The order of the low levels of He₂H₂⁴⁺ (line, R = 0.8 bohr)

Two electrons move in the continuum around fixed nuclei: He(1), He(2), H(1) and H(2) lie on a line in that order, with spacing R, where R = 0.8. In atomic units Ĥ = h₁ + h₂ + 1/r₁₂, with h = −∇²/2 − 2/r_He(1) − 2/r_He(2) − 1/r_H(1) − 1/r_H(2). Energies omit the nuclear repulsion, 1/0.8 + 2/0.8 + 4/0.8 + 2·2/1.6 + 2/2.4 ≈ 12.083. The point group is C∞v, of whose rotations about the z axis only multiples of 45° are used to sort the states. Levels are numbered 1¹Σ⁺, 2¹Σ⁺, … in each sector. How much of their order can be proved?

Bounds are rounded outwards (lower ones down, upper ones up). Gaps come from the printed numbers.

The states of h below −0.86 are counted by the eigenvalues above 1 of its Birman–Schwinger kernel. Expanding that in 2024 Sturmians, with a bound on the rest, shows that eigenvalue number 31 is at most 0.97, so there are only 30: 10×σ + 6×π + 3×δ + φ. Gaussian orbitals |i⟩ approximate those, and 5×σ + 3×π + δ more allow for correlation. Bounds on their residuals prove h ≥ Σ eᵢ|i⟩⟨i| − 0.86(1 − P), where P projects on all 43. These are the main ones used below, with their radius about the centre of charge, their mean inverse distance from each kind of centre (which shows where they sit) and their e:

orbital | √⟨r²⟩ | ⟨1/r_He(1)⟩ | ⟨1/r_He(2)⟩ | ⟨1/r_H(1)⟩ | ⟨1/r_H(2)⟩ | e
1σ | 0.774 | 1.61 | 2.15 | 1.08 | 0.59 | −6.364
2σ | 1.13 | 1.41 | 1.14 | 1.37 | 0.87 | −4.368
3σ | 1.55 | 0.90 | 1.12 | 0.96 | 1.11 | −3.077
1π | 1.38 | 0.81 | 0.94 | 0.77 | 0.54 | −2.970
4σ | 1.9 | 0.72 | 0.68 | 0.60 | 0.58 | −2.264
2π | 2.0 | 0.60 | 0.60 | 0.64 | 0.59 | −1.954
5σ | 2.4 | 0.56 | 0.57 | 0.70 | 0.53 | −1.887

Without repulsion a configuration has its bare energy, the sum of its e. A state with an electron outside P is only known to lie above −6.364 − 0.86 = −7.224, a ceiling on every bound from these orbitals. Bazley's projection restores part of the repulsion: by Cauchy–Schwarz, 1/r₁₂ is at least the operator that is (Q r₁₂ Q)⁻¹ on a set Q of configurations and 0 elsewhere, so that replacement lowers every level. Here Q holds all 1849 products, and the true Ĥ in the same space gives upper bounds (25 s). Each gap is relative to the level's distance below the one-electron ion at −6.361.

level | leading configuration (uncertified) | its bare energy | lower | upper | gap
1¹Σ⁺ | (1σ)² 97% | −6.364 − 6.364 = −12.728 | −11.442 | −11.365 | 1.5%
1³Σ⁺ | 1σ 2σ 98% | −6.364 − 4.368 = −10.732 | −9.960 | −9.945 | 0.42%
2¹Σ⁺ | 1σ 2σ 92% | −6.364 − 4.368 = −10.732 | −9.643 | −9.584 | 1.8%
2³Σ⁺ | 1σ 3σ 97% | −6.364 − 3.077 = −9.441 | −8.763 | −8.749 | 0.59%
1³Π | 1σ 1π 98% | −6.364 − 2.970 = −9.334 | −8.606 | −8.593 | 0.58%
3¹Σ⁺ | 1σ 3σ 86% | −6.364 − 3.077 = −9.441 | −8.593 | −8.530 | 2.9%
1¹Π | 1σ 1π 94% | −6.364 − 2.970 = −9.334 | −8.497 | −8.465 | 1.5%
3³Σ⁺ | 1σ 4σ 97% | −6.364 − 2.264 = −8.628 | −8.062 | −8.049 | 0.77%
4¹Σ⁺ | 1σ 4σ 83% | −6.364 − 2.264 = −8.628 | −8.039 | −8.019 | 1.2%
5¹Σ⁺ | (2σ)² 54% | −4.368 − 4.368 = −8.736 | −7.848 | −7.802 | 3.2%
2³Π | 1σ 2π 95% | −6.364 − 1.954 = −8.318 | −7.783 | −7.768 | 1.1%
4³Σ⁺ | 1σ 5σ 95% | −6.364 − 1.887 = −8.251 | −7.774 | −7.761 | 0.93%
2¹Π | 1σ 2π 93% | −6.364 − 1.954 = −8.318 | −7.772 | −7.752 | 1.4%

The same calculation puts every other level at −7.717 or above, so exactly 5·1 + 2·2 + 4·3 + 2·6 = 33 states lie lower, counting each level's spin and spatial degeneracy. The proved order is 1¹Σ⁺ < 1³Σ⁺ < 2¹Σ⁺ < 2³Σ⁺ < {1³Π, 3¹Σ⁺} < 1¹Π < 3³Σ⁺ < 4¹Σ⁺ < 5¹Σ⁺ < {2³Π, 4³Σ⁺, 2¹Π}, with overlapping enclosures in braces. Repulsion puts 4¹Σ⁺ below 5¹Σ⁺, although 1σ 4σ starts 0.108 above (2σ)².

Separate Temple–Lehmann bounds with correlated Gaussians narrow 1¹Σ⁺ to [−11.3707195, −11.3706716], 1³Σ⁺ to [−9.946742, −9.946602], 2¹Σ⁺ to [−9.59038, −9.58965] and 1³Π to [−8.594859, −8.594305]. That sharpens the order to 1¹Σ⁺ < 1³Σ⁺ < 2¹Σ⁺ < 2³Σ⁺ < 1³Π < 3¹Σ⁺ < 1¹Π < 3³Σ⁺ < 4¹Σ⁺ < 5¹Σ⁺ < {2³Π, 4³Σ⁺, 2¹Π}.

Where one configuration makes up at least half of both a triplet and a singlet of the same symmetry, the best of these enclosures test Hund's rule. The means are those of the pure configuration in each spin:

configuration | levels | ⟨r₁₂⟩ | ⟨1/r₁₂⟩ | singlet − triplet | lower level
1σ 2σ | 1³Σ⁺, 2¹Σ⁺ | 1.44, 1.06 | 0.811, 1.28 | [0.356222, 0.357092] | triplet
1σ 3σ | 2³Σ⁺, 3¹Σ⁺ | 1.67, 1.59 | 0.712, 0.975 | [0.156, 0.233] | triplet
1σ 1π | 1³Π, 1¹Π | 1.52, 1.35 | 0.773, 0.963 | [0.097305, 0.129859] | triplet
1σ 4σ | 3³Σ⁺, 4¹Σ⁺ | 1.93, 1.91 | 0.602, 0.681 | [0.010, 0.043] | triplet
1σ 2π | 2³Π, 2¹Π | 2.04, 2.02 | 0.580, 0.614 | [−0.004, 0.031] | undecided